H₅⁴⁺ as an irregular cluster: a lower bound from the local energy, built term by term

An electron moves around these fixed nuclei, with positions (x, y, z) in bohr:
  1: charge 1 at (−1.5, −2.8, −0.6)
  2: charge 1 at (1.3, −0.7, 0.7)
  3: charge 1 at (−1.8, 1.8, −2.1)
  4: charge 1 at (4.7, 0.6, 0)
  5: charge 1 at (−2.7, 1.2, 2.1)
E is the ground-state energy. In atomic units, without the constant repulsion between the nuclei, H = −∇²/2 + V, where V is the sum over the nuclei of −(charge)/(distance from the nucleus). Write Δ for ∇².
A variational calculation with many Gaussians gives E ≈ −1.4925 (computed). The task is to prove a lower bound without a basis set.

Terms that are alike share a coefficient, and are written as sums:
  Σ is over all the nuclei
  Σ_A is over nucleus 1
  Σ_B is over nucleus 2
  Σ_C is over nucleus 3
  Σ_D is over nucleus 4
  Σ_F is over nucleus 5
  Σ_K is over the pair (2, 4), 3.7 apart
  Σ_L is over the pair (1, 2), 3.7 apart
  Σ_M is over the pair (3, 5), 4.3 apart
  Σ_N is over the pair (2, 5), 4.6 apart
  Σ_O is over the pair (1, 3), 4.8 apart
  Σ_P is over the pair (2, 3), 4.9 apart
  Σ_T is over the triple (1, 2, 5)
Inside a sum, a, b and d are the electron's distances from the first, second and third nucleus. So |∇a| = 1 and Δa = 2/a, and c = ∇a·∇b is the cosine of the angle between the directions to the two nuclei. Also r² = x² + y² + z².

The local energy of φ = exp(−S) is
  W = Hφ/φ = V + ΔS/2 − |∇S|²/2.
For any state ψ, integration by parts gives ⟨ψ|H − W|ψ⟩ = ∫|∇ψ − ψ∇φ/φ|²/2 ≥ 0, so E ≥ inf W (Barta's inequality). Here S must be finite inside the region. It may have cusps, but no kink across a surface, which would add a delta function to W. W is concave in the coefficients of S, so optimizing them is a convex problem with one constraint for each configuration, and only a few constraints are active. Adding a multiple of f to S changes W at the rate Δf/2 − ∇S·∇f. It can raise the best bound by at most its coefficient times the sum of these rates, weighted by the active constraints' Lagrange multipliers. Limits are for ε → 0⁺. Where W diverges, the constraint is that its leading coefficient is not negative, and the rates are those of that coefficient. The rates use the printed coefficients. Multipliers and optimized values are only computed. The multipliers add up to 1, apart from those where W diverges, and negligible ones are left out. “Proved” means that W ≥ the bound was verified for all configurations by interval arithmetic on boxes, with 1/r as a coordinate far away, and with each pole bounded through its coefficient. Proved bounds are rounded down, and the gaps and their percentages come from the bounds and E as printed.

Start with S = α Σ_A(a) + β Σ_B(a) + γ Σ_C(a) + δ Σ_D(a) + η Σ_F(a), a product of orbitals on all the nuclei. W's poles at the nuclei must not be negative, so α ≥ 1, β ≥ 1, γ ≥ 1, δ ≥ 1 and η ≥ 1. But far away all the ∇a are parallel, so |∇S|² tends to at least 25, and the best bound is only −25/2. S needs each cusp only near its own nucleus.

Each new term comes from a scan of simple ones, with additive constants sized from the variational calculation. Every candidate in turn is added, with all the coefficients roughly optimized, and one is picked by how close its bound comes to the computed E, with a penalty for a long formula. The other candidates shown are sampled afterwards, favouring those that gain, but leaving out any that beat it or nearly tie. Pairs of the candidates shown are tried too, though some may be skipped. A pair is kept only if it looks clearly better than those tried that include the term picked and have no tiny coefficient. The search also tries dropping a term that it added earlier. These tries are reported only when they are adopted.

Round 1. About 400 candidates are tried for a term ζf, including these:
  f = x²y²/(0.5 + r²)³, Δf = 2x²/(0.5 + r²)³ + 2y²/(0.5 + r²)³ − 66x²y²/(0.5 + r²)⁴ + 48r²x²y²/(0.5 + r²)⁵.
  f = √(5 + r²), Δf = 3/√(5 + r²) − r²/((5 + r²)√(5 + r²)).
  f = x²y²/(5 + r²)², Δf = 2x²/(5 + r²)² + 2y²/(5 + r²)² − 44x²y²/(5 + r²)³ + 24r²x²y²/(5 + r²)⁴.
  f = Σ_L((a − b)²/(a + b)²), Δf = Σ_L(4(a − b)/(a(a + b)²) − 4(a − b)/(b(a + b)²) + 4(1 − c)/(a + b)² − 4(a − b)²/(a(a + b)³) − 4(a − b)²/(b(a + b)³) + 12(1 + c)(a − b)²/(a + b)⁴).
  f = ln(Σ(1/(10 + a)²)), for which, with m for the sum, ∇m = Σ((−2/(10 + a)³)∇a), Δm = Σ(6/(10 + a)⁴ − 4/(a(10 + a)³)) and Δf = Δm/m − |∇m|²/m².
  f = Σ_N((a − b)³), Δf = Σ_N(−6a²/b + 30a + 6b²/a − 30b − 12ac + 12bc).
  f = ln(Σ_A(exp(−0.8a)) + 2 Σ_B(exp(−0.8a)) + Σ_C(exp(−0.8a)) + Σ_D(exp(−0.8a)) + Σ_F(exp(−0.8a))).
With all the coefficients optimized again:
  f | best ζ | bound
  x²y²/(0.5 + r²)³ | no gain (meaning under about 1% of what is left to gain)
  √(5 + r²) | −3.5 | −2.27
  x²y²/(5 + r²)² | no gain
  Σ_L((a − b)²/(a + b)²) | −2.4 | −4.87
  ln(Σ(1/(10 + a)²)) | −21 | −1.71
  Σ_N((a − b)³) | no gain
  ln(Σ_A(exp(−0.8a)) + 2 Σ_B(exp(−0.8a)) + Σ_C(exp(−0.8a)) + Σ_D(exp(−0.8a)) + Σ_F(exp(−0.8a))) | −1.3 | −1.56
Keep ln(Σ_A(exp(−0.8a)) + 2 Σ_B(exp(−0.8a)) + Σ_C(exp(−0.8a)) + Σ_D(exp(−0.8a)) + Σ_F(exp(−0.8a))), so that S = α Σ_A(a) + β Σ_B(a) + γ Σ_C(a) + δ Σ_D(a) + η Σ_F(a) + ζ ln(Σ_A(exp(−0.8a)) + 2 Σ_B(exp(−0.8a)) + Σ_C(exp(−0.8a)) + Σ_D(exp(−0.8a)) + Σ_F(exp(−0.8a))).
With ζ = −1.33, η = 0.09, δ = 0.1, γ = 0.04, β = 0.02 and α = 0.12, E ≥ −1.564 is proved, which leaves a gap of 0.072 to the computed E.

Round 2. About 390 candidates are tried for a term κf, including these:
  f = ln(Σ(exp(−1.2a))), for which, with m for the sum, ∇m = Σ((−1.2 exp(−1.2a))∇a), Δm = Σ((1.44 − 2.4/a) exp(−1.2a)) and Δf = Δm/m − |∇m|²/m².
  f = Σ_M(1/(5 + ab)), Δf = Σ_M(−2a/(b(5 + ab)²) − 2b/(a(5 + ab)²) − 2c/(5 + ab)² + 2a²/(5 + ab)³ + 2b²/(5 + ab)³ + 4abc/(5 + ab)³).
  f = x/√(5 + r²), Δf = 3r²x/((5 + r²)²√(5 + r²)) − 5x/((5 + r²)√(5 + r²)).
  f = Σ_M(1/(a² + b²)), Δf = Σ_M(−12/(a² + b²)² + 8a²/(a² + b²)³ + 8b²/(a² + b²)³ + 16abc/(a² + b²)³).
  f = ln(Σ_A(exp(−a)) + 1.5 Σ_B(exp(−a)) + Σ_C(exp(−a)) + Σ_D(exp(−a)) + Σ_F(exp(−a))).
  f = ln(Σ(1/(1 + a))), for which, with m for the sum, ∇m = Σ((−1/(1 + a)²)∇a), Δm = Σ(2/(1 + a)³ − 2/(a(1 + a)²)) and Δf = Δm/m − |∇m|²/m².
  f = Σ_K((a − b)⁴), Δf = Σ_K(8(a − b)³/a − 8(a − b)³/b + 24(1 − c)(a − b)²).
With all the coefficients optimized again:
  f | best κ | bound
  ln(Σ(exp(−1.2a))) | 0.22 | −1.544
  Σ_M(1/(5 + ab)) | no gain
  x/√(5 + r²) | 0.21 | −1.548
  Σ_M(1/(a² + b²)) | −2.0 | −1.556
  ln(Σ_A(exp(−a)) + 1.5 Σ_B(exp(−a)) + Σ_C(exp(−a)) + Σ_D(exp(−a)) + Σ_F(exp(−a))) | 0.74 | −1.539
  ln(Σ(1/(1 + a))) | 0.046 | −1.560
  Σ_K((a − b)⁴) | 0.00013 | −1.557
Keep ln(Σ_A(exp(−a)) + 1.5 Σ_B(exp(−a)) + Σ_C(exp(−a)) + Σ_D(exp(−a)) + Σ_F(exp(−a))), so that S = α Σ_A(a) + β Σ_B(a) + γ Σ_C(a) + δ Σ_D(a) + η Σ_F(a) + ζ ln(Σ_A(exp(−0.8a)) + 2 Σ_B(exp(−0.8a)) + Σ_C(exp(−0.8a)) + Σ_D(exp(−0.8a)) + Σ_F(exp(−0.8a))) + κ ln(Σ_A(exp(−a)) + 1.5 Σ_B(exp(−a)) + Σ_C(exp(−a)) + Σ_D(exp(−a)) + Σ_F(exp(−a))).
With κ = 0.74, ζ = −2.35, η = 0.07, δ = 0.1, γ = 0.02, β = −0.03 and α = 0.11, E ≥ −1.541 is proved, which leaves a gap of 0.049.
At the optimum, the active constraints are:
  (1) (1.64, −0.94, 1.3), 0.73 from nucleus 2: multiplier 0.36
  (2) (−1.2, −1.2, −0.6), 1.6 from nucleus 1: multiplier 0.3
  (3) (0.7, 0.4, −0.2), 1.5 from nucleus 2: multiplier 0.18
  (4) (−0.9, −0.3, −0.3), 2.4 from nucleus 2: multiplier 0.08
  (5) (−1.6, −3.5, −0.7), 0.71 from nucleus 1: multiplier 0.08

Round 3. About 380 candidates are tried for a term νf, including these:
  f = Σ_B(ln(5 + a)), Δf = Σ_B(2/(a(5 + a)) − 1/(5 + a)²).
  f = Σ_N(1/(a + b)), Δf = Σ_N(−2/(a(a + b)²) − 2/(b(a + b)²) + 4(1 + c)/(a + b)³).
  f = Σ_O(b/(2 + a)), Δf = Σ_O(2/(b(2 + a)) − 2b/(a(2 + a)²) − 2c/(2 + a)² + 2b/(2 + a)³).
  f = Σ_T(ln(a + b + d)).
  f = z/(2 + r²), Δf = 8r²z/(2 + r²)³ − 10z/(2 + r²)².
  f = ln(Σ_A(exp(−2a)) + Σ_B(exp(−2a)) + 0.5 Σ_C(exp(−2a)) + Σ_D(exp(−2a)) + Σ_F(exp(−2a))).
  f = Σ_K((a − b)³), Δf = Σ_K(−6a²/b + 30a + 6b²/a − 30b − 12ac + 12bc).
With all the coefficients optimized again:
  f | rates at (1), (2), (3), (4), (5) | weighted sum | best ν | bound
  Σ_B(ln(5 + a)) | 0.024, −0.0066, −0.037, −0.015, −0.10 | −0.0092 | −0.89 | −1.536
  Σ_N(1/(a + b)) | 0.018, −0.000032, 0.0063, −0.0034, 0.022 | 0.0091 | 0.74 | −1.535
  Σ_O(b/(2 + a)) | −0.075, 0.18, 0.19, 0.16, −0.26 | 0.053 | 0.032 | −1.538
  Σ_T(ln(a + b + d)) | −0.081, 0.086, −0.023, 0.075, −0.20 | −0.018 | −0.23 | −1.536
  z/(2 + r²) | −0.059, 0.091, 0.27, 0.17, −0.0071 | 0.068 | 0.026 | −1.538
  ln(Σ_A(exp(−2a)) + Σ_B(exp(−2a)) + 0.5 Σ_C(exp(−2a)) + Σ_D(exp(−2a)) + Σ_F(exp(−2a))) | −0.44, −0.38, 0.44, 1.2, −0.14 | −0.11 | −0.0068 | −1.538
  Σ_K((a − b)³) | −17, 1.9, −13, 2.0, −2.6 | −7.9 | −0.0011 | −1.532
Keep Σ_K((a − b)³), so that S = α Σ_A(a) + β Σ_B(a) + γ Σ_C(a) + δ Σ_D(a) + η Σ_F(a) + ζ ln(Σ_A(exp(−0.8a)) + 2 Σ_B(exp(−0.8a)) + Σ_C(exp(−0.8a)) + Σ_D(exp(−0.8a)) + Σ_F(exp(−0.8a))) + κ ln(Σ_A(exp(−a)) + 1.5 Σ_B(exp(−a)) + Σ_C(exp(−a)) + Σ_D(exp(−a)) + Σ_F(exp(−a))) + ν Σ_K((a − b)³).
With ν = −0.001, κ = 0.7, ζ = −2.3, η = 0.07, δ = 0.06, γ = 0.028, β = −0.002 and α = 0.106, E ≥ −1.534 is proved, which leaves a gap of 0.042.

So far, S = 0.106 Σ_A(a) − 0.002 Σ_B(a) + 0.028 Σ_C(a) + 0.06 Σ_D(a) + 0.07 Σ_F(a) − 2.3 ln(Σ_A(exp(−0.8a)) + 2 Σ_B(exp(−0.8a)) + Σ_C(exp(−0.8a)) + Σ_D(exp(−0.8a)) + Σ_F(exp(−0.8a))) + 0.7 ln(Σ_A(exp(−a)) + 1.5 Σ_B(exp(−a)) + Σ_C(exp(−a)) + Σ_D(exp(−a)) + Σ_F(exp(−a))) − 0.001 Σ_K((a − b)³)
gives E ≥ −1.534. The gap is 2.8% of the binding energy, −E.

The search went further. Those steps are left out, as each gained little or was not proved, but they did lead to a better bound. The best one proved is E ≥ −1.529, which leaves a gap of 0.037, and comes from
  S = 0.094 Σ_A(a) + 0.007 Σ_B(a) + 0.016 Σ_C(a) + 0.05 Σ_D(a) + 0.067 Σ_F(a) − 2.23 ln(Σ_A(exp(−0.8a)) + 2 Σ_B(exp(−0.8a)) + Σ_C(exp(−0.8a)) + Σ_D(exp(−0.8a)) + Σ_F(exp(−0.8a))) + 0.64 ln(Σ_A(exp(−a)) + 1.5 Σ_B(exp(−a)) + Σ_C(exp(−a)) + Σ_D(exp(−a)) + Σ_F(exp(−a))) − 0.001 Σ_K((a − b)³) + 0.04 Σ_P(ln(5 + (a − b)²)).